14 strictly correlated electrons in a dome-shaped dot with a dome-shaped core

In the continuous plane, 14 electrons have a density ρ that is the sum of a part ∝ (1 − r²/4)³ for r < 2, holding 2, and a part ∝ (1 − r²/100)³ for r < 10, holding 12. Pairs at distance d repel with w = 1/d. V is the least mean repulsion of any plan, a joint distribution of the 14 positions with density ρ.

Bounds on V and on integrals are rounded outwards (lower ones down, upper ones up), and percentages come from the printed numbers unless stated otherwise. The tangent's constant term is rounded down.

For a closed-form bound, project each position stereographically to a unit vector X in three dimensions, with r = 2.5 on the equator. Then 1/d = cc′/|X − X′| for c² = 5/(6.25 + r²). By its tangent in |X − X′|² near 1.45², 1/|X − X′| is at least 0.7064 + 0.328 X·X′. The pair sums are squares of Σc and ΣcX less self-terms, and a mean square is at least the squared mean. With ∫ρc ≥ 7.750, ∫ρc² ≤ 4.802 and |∫ρcX| ≥ 0.39, this gives V ≥ ½[0.7064(7.750² − 4.802) + 0.328(0.39² − 4.802)] ≥ 18.7.

Upper bounds. The mean number N(r) within r is 1, 2, … at r = 0.681, 1.06, 1.52, 2.11, 2.63, 3.10, 3.55, 3.99, 4.43, 4.90, 5.41, 6.01, 6.80. Cut ρ into 2800 thin annuli of equal weight, deal them into 200 equally likely configurations, optimize each one's angles and rotate it at random. Placing electrons at N(r) = t, 1 + t, 2 + t, … for 0 < t < 1 gives V ≤ 21.1488, the zigzag t, 2 − t, 2 + t, 4 − t, 4 + t, … gives 21.0745, and annealing the deal gives 21.0562 (12 s).

Lower bounds. Suppose w ≥ g = u(r) + u(r′) + Σ_{l≤L} K_l(r, r′) cos lθ at all radii and mutual angles θ, where each kernel K_l is positive semidefinite. Summed over all pairs and self-pairs, its term is a sum of squared multipole moments, which average at least those of ρ (zero for l > 0). So V ≥ 13∫ρu + ½∬ρρK₀ − ½Σ∫ρK_l(r, r). A semidefinite program finds g in 20 radial splines, and interval arithmetic checks it everywhere, lowering it slightly where needed. Gaps to the best plan are relative to its repulsion:
L | unknowns | V ≥ | gap | time | g at r = r′ = 3.6
0 | 210 | 15.7698 | 25% | 4 s | 0.139
1 | 420 | 19.4115 | 7.8% | 6 s | 0.195 + 0.082 cos θ
2 | 630 | 20.5042 | 2.6% | 6 s | 0.228 + 0.127 cos θ + 0.038 cos 2θ
3 | 840 | 20.8793 | 0.84% | 9 s | 0.248 + 0.157 cos θ + 0.060 cos 2θ + 0.018 cos 3θ
4 | 1050 | 21.0001 | 0.27% | 9 s | 0.261 + 0.177 cos θ + 0.076 cos 2θ + 0.030 cos 3θ + 0.009 cos 4θ
6 | 1470 | 21.0377 | 0.088% | 13 s | 0.270 + 0.191 cos θ + 0.088 cos 2θ + 0.039 cos 3θ + 0.015 cos 4θ + 0.005 cos 5θ + 0.001 cos 6θ
8 | 1890 | 21.0387 | 0.083% | 21 s | 0.270 + 0.191 cos θ + 0.088 cos 2θ + 0.039 cos 3θ + 0.015 cos 4θ + 0.005 cos 5θ + 0.001 cos 6θ
Terms of g under 0.0005 in size are left out.

So 21.0387 ≤ V ≤ 21.0562. What follows is uncertified. In the best plan, multipole fluctuations account for 9% of the unrounded gap (l = 1), 10% (l = 2), 6% (l = 3), 2% (l = 4), 2% (l = 5) and 4% (l = 6). The rest is any other l, w − g on the plan's pairs, and discretization.

The bound's derivative approximates the Kantorovich potential v = δV/δρ; a trap −v would balance the repulsion. The last three columns are averages over the best plan, for an electron at r and for the count within r:
r | N(r) | ρ | v − v(8) | r² × outward force | distance to nearest neighbour | count's variance
0.29 | 0.20 | 0.75 | 3.71 | 0.04 | 1.3 | 0.2
0.51 | 0.60 | 0.67 | 3.58 | 0.18 | 1.3 | 0.2
1.1 | 2.10 | 0.36 | 3.08 | 1.06 | 1.4 | 0.4
1.8 | 3.48 | 0.14 | 2.51 | 2.39 | 1.7 | 0.3
2.6 | 4.93 | 0.12 | 1.99 | 3.96 | 2.1 | 0.2
3.2 | 6.21 | 0.11 | 1.66 | 5.25 | 2.5 | 0.8
3.9 | 7.80 | 0.093 | 1.32 | 6.95 | 3.0 | 0.2
4.5 | 9.15 | 0.077 | 1.06 | 8.46 | 3.2 | 0.2
5.2 | 10.60 | 0.059 | 0.781 | 10.09 | 3.3 | 0.7
6 | 11.99 | 0.040 | 0.507 | 11.28 | 3.7 | 0.3
7.3 | 13.43 | 0.016 | 0.152 | 12.51 | 4.5 | 0.4
8 | 13.80 | 0.0071 | 0 | 12.89 | 4.8 | 0.2

How closely the rounded series for g follow w at r = r′ = 3.6 (rounded and not yet lowered, they can slightly exceed it):
θ | w | L = 1 | L = 2 | L = 4 | L = 8
15° | 1.064 | 0.274 | 0.384 | 0.524 | 0.567
30° | 0.537 | 0.266 | 0.357 | 0.448 | 0.467
45° | 0.363 | 0.253 | 0.318 | 0.356 | 0.359
60° | 0.278 | 0.236 | 0.273 | 0.277 | 0.279
75° | 0.228 | 0.216 | 0.228 | 0.224 | 0.228
90° | 0.196 | 0.195 | 0.190 | 0.194 | 0.196
105° | 0.175 | 0.174 | 0.162 | 0.175 | 0.175
120° | 0.160 | 0.154 | 0.146 | 0.160 | 0.161
150° | 0.144 | 0.124 | 0.137 | 0.141 | 0.144
180° | 0.139 | 0.113 | 0.139 | 0.139 | 0.139

Each program's dual is a relaxed pair distribution. In any plan 14 + 2⟨Σ_{i<j} cos lθ⟩ is a mean square, but these distributions need to keep it nonnegative only for l ≤ L:
l | L = 1 | L = 2 | L = 4 | L = 8 | plan
1 | 0.1 | 0.3 | 0.1 | 0.1 | 0.1
2 | −159 | 0.4 | 1.5 | 1.4 | 1.0
3 | 50 | −140 | 0.9 | 2.0 | 2.0
4 | 168 | 63 | 11 | 8 | 13
5 | −39 | 23 | −62 | 9 | 5
6 | −115 | 132 | 78 | 3 | 8